Temple's bound with a proved gap for an open sawtooth chain of 6 triangles in the Hubbard model

The 13 sites have one orbital each, and the 18 bonds are 1–2–…–7, 1–8, 2–8, 2–9, 3–9, 3–10, 4–10, 4–11, 5–11, 5–12, 6–12, 6–13 and 7–13. The Hamiltonian is H = −t Σ hᵢⱼ + U Σ nᵢ↑nᵢ↓, where hᵢⱼ = Σσ (c†ᵢσ cⱼσ + h.c.) hops along a bond. Here t = 1 and U = 2, so energies are in units of t.

With four electrons and total spin 1, this finite lattice model has 3,003 multiplets, with energies E₀ ≤ E₁ ≤ …. We bound E₀ from both sides, using only products of the Hamiltonian with vectors.

Bounds are rounded outwards: lower ones (including Temple's ρ) down, and upper ones (the mean energies) up. Differences and percentages come from the printed numbers.

Temple's inequality says that a state with mean energy m and variance σ² gives E₀ ≥ m − σ²/(ρ − m), provided that m < ρ ≤ E₁. It follows from ⟨(H − E₀)(H − ρ)⟩ ≥ 0. A Ritz value for E₁ is an upper bound, so it can't serve as ρ. But the repulsion is positive, so no level Eⱼ falls as U grows, and at U = 0 all are known. The one-electron levels are −3.0773, −2.6287, −1.9705, −1.2297, −0.5684, −0.1397, 1 (twice), 1.2548, 1.3198, 1.4569, 1.6783 and 1.9046. Listing their occupations from the lowest up, the free triplets begin:

level | occupations | energy
E₀ | 211 | −10.7538
E₁ | 121 | −10.3052
E₂ | 2101 | −10.0130
E₃ | 112 | −9.6470
E₄ | 1201 | −9.5644
E₅ | 2011 | −9.3548

The free E₁ gives ρ = −10.306, but at U = 2 the best trial state has m = −10.329307, which leaves little room. So start from E₂ ≥ −10.014 and raise U in steps, with the start and the steps planned from the numerical low spectrum up to the final U. Eⱼ ≥ x means that at most j levels lie below x, so finding i of them in a window under x leaves at most j − i below the window, there and at all larger U. Residuals verify each value to 10⁻⁴ (<0.01 s in all, without the planning).

U | known | eigenvalues found below that | conclusion
1.3 | E₂ ≥ −10.014 | −10.0226 | E₁ ≥ −10.023

So ρ = −10.023 is valid at U = 2. The trial states are Lanczos vectors grown from the free ground triplet, which has Σ⟨nᵢ↑nᵢ↓⟩ = 4×0.0039 + 2×0.0316 + 2×0.0425 + 0.0653 + 2×0.0069 + 2×0.0115 = 0.2659, and so m ≈ −10.7538 + 2×0.2659. The tridiagonal matrix begins with −10.22, −1.85, −5.07, −4.11, −4.07 on its diagonal and 0.88, 2.21, 2.34, 3.11 beside it. Lehmann's bound is Temple's for the vector of the same Krylov space that makes it highest. Widths are shares of the 0.108 that m gains in all.

Lanczos steps | m ≥ E₀ | σ² | ρ − m | Temple | width | Lehmann | width
0 | −10.221 | 0.781 | 0.198 | −14.2 | 3684% | −14.2 | 3684%
1 | −10.313 | 0.0527 | 0.290 | −10.50 | 173% | −10.49 | 164%
2 | −10.325 | 0.0131 | 0.302 | −10.369 | 41% | −10.359 | 31%
3 | −10.327 | 0.00494 | 0.304 | −10.344 | 16% | −10.339 | 11%
4 | −10.3288 | 0.00209 | 0.3058 | −10.3357 | 6.4% | −10.3328 | 3.7%
6 | −10.329258 | 0.000204 | 0.306258 | −10.32993 | 0.62% | −10.32971 | 0.42%
8 | −10.329303 | 0.0000224 | 0.306303 | −10.329377 | 0.069% | −10.329351 | 0.044%
10 | −10.329307 | 0.0000031 | 0.306307 | −10.329318 | 0.010% | −10.329314 | 0.0065%

Taking E₀ ≈ −10.329307, after one step the upper bound is off by 0.016 and Temple's by 0.17. The inequality allows the admixed states to sit at ρ, 0.306 above E₀, while their typical excitation energy σ²/(m − E₀) is 0.0527/0.016 ≈ 3.3. The numerical E₁ ≈ −9.909 in place of ρ would narrow Temple's last bracket by a factor of 1.37. Temple's last bound is −10.329318, and Lehmann's best gives −10.329314 ≤ E₀ ≤ −10.329307. This triplet is nondegenerate, with the next at least 0.306307 higher.